Two spin-½ fermions on a ring with a sideways force

Two spin-½ fermions (ħ = m = 1) move in the continuum on a ring of circumference 8, with −4 ≤ x ≤ 4, in the potential v(x) = −cos(πx/4). They have the Gaussian repulsion w(r) = 4 exp(−4r²) along the chord r = (8/π)|sin(πΔx/8)|. E is the lowest singlet without flux. What does a flux Φ of half a quantum do?

Bounds, including those on one-particle levels, are rounded outwards (lower ones down, upper ones up). Gaps come from the printed numbers.

The lowest one-particle levels are:
Φ | orbital | free wavenumber | energy to first order in v | certified at least
0 | 1 | 0 | 0 + 0 | −0.628
0 | 2, 3 | ±(1/4)π | 0.308 + 0 ± 0 | 0.073, 0.616
0 | 4, 5 | ±(1/2)π | 1.234 + 0 ± 0 | 1.305, 1.389
½ | 1, 2 | ±(1/8)π | 0.077 + 0 ± 0.500 | −0.628, 0.065
Dropping w gives E ≥ −2 × 0.628 = −1.256.

A preliminary trial state gives E ≤ −0.64. Bazley's inequality w ≥ P[P(w + c)⁻¹P]⁻¹P − c holds for any projection P and shift c > 0. If P keeps the orbital products with energy under the cutoff −0.64 + c, all others stay at or above −0.64, and a finite matrix gives the bound. For the orbitals (1,1) alone, ⟨w⟩ ≈ 1.151 would become 1/7.733 − 0.05 ≈ 0.079 at c = 0.05. The cutoff −0.59 keeps one singlet and gives −1.177. The best trial state's main configurations in the first eight orbitals have these uncertified weights.
orbitals | energy | in that matrix's lowest state | in the best trial state
(1,1) | −2 × 0.628 = −1.256 | 1.0000 | 0.7717
(1,3) | −0.628 + 0.616 = −0.012 | left out | 0.1113
(2,2) | 2 × 0.073 = 0.146 | left out | 0.0877
(1,5) | −0.628 + 1.389 = 0.761 | left out | 0.0083
(2,4) | 0.073 + 1.305 = 1.378 | left out | 0.0082
(3,3) | 2 × 0.616 = 1.232 | left out | 0.0038
(3,5) | 0.616 + 1.389 = 2.005 | left out | 0.0025
all others | – | under 0.0005 | 0.0065

Rayleigh–Ritz gives upper bounds, and gaps are relative to w's effect, 0.613.
c | cutoff | states | lower | upper | gap | time
0.05 | −0.59 | 1 | −1.18 | −0.10 | 176% | 20 ms
1 | 0.36 | 4 | −0.77 | −0.55 | 36% | 20 ms
3 | 2.36 | 14 | −0.666 | −0.611 | 9.0% | 20 ms
10 | 9.36 | 52 | −0.6440 | −0.6400 | 0.65% | 20 ms
30 | 29.36 | 153 | −0.643078 | −0.643058 | 0.0033% | 40 ms
So −0.643078 ≤ E ≤ −0.643058. The trial state has ⟨w⟩ ≈ 0.261 and largest natural occupations 1.758, 0.196, 0.042, 0.003.

The same method encloses the other states.
state | bound without w | main orbitals and weight | lower | upper | minus E
lowest triplet at Φ = 0 | −0.555 | (1,2), 99% | −0.48006 | −0.47994 | [0.162998, 0.163138]
lowest singlet at Φ = ½ | −1.256 | (1,1), 78% | −0.637530 | −0.637510 | [0.005528, 0.005568]
lowest triplet at Φ = ½ | −0.563 | (1,2), 99% | −0.49013 | −0.49001 | [0.152928, 0.153068]
The flux raises the ground state by between 0.005528 and 0.005568. The ground state is a singlet at both fluxes.

Other repulsions give:
w | ground state at Φ = 0 | at Φ = ½ | shift
0.4 exp(−4r²) | singlet [−1.14734, −1.14732] | singlet [−1.14653, −1.14652] | [0.00079, 0.00082]
exp(−4r²) | singlet [−1.00938, −1.00935] | singlet [−1.00804, −1.00801] | [0.00131, 0.00137]
2 exp(−4r²) | singlet [−0.83768, −0.83763] | singlet [−0.83509, −0.83504] | [0.00254, 0.00264]
6 exp(−4r²) | singlet [−0.54716, −0.54714] | singlet [−0.53914, −0.53911] | [0.00800, 0.00805]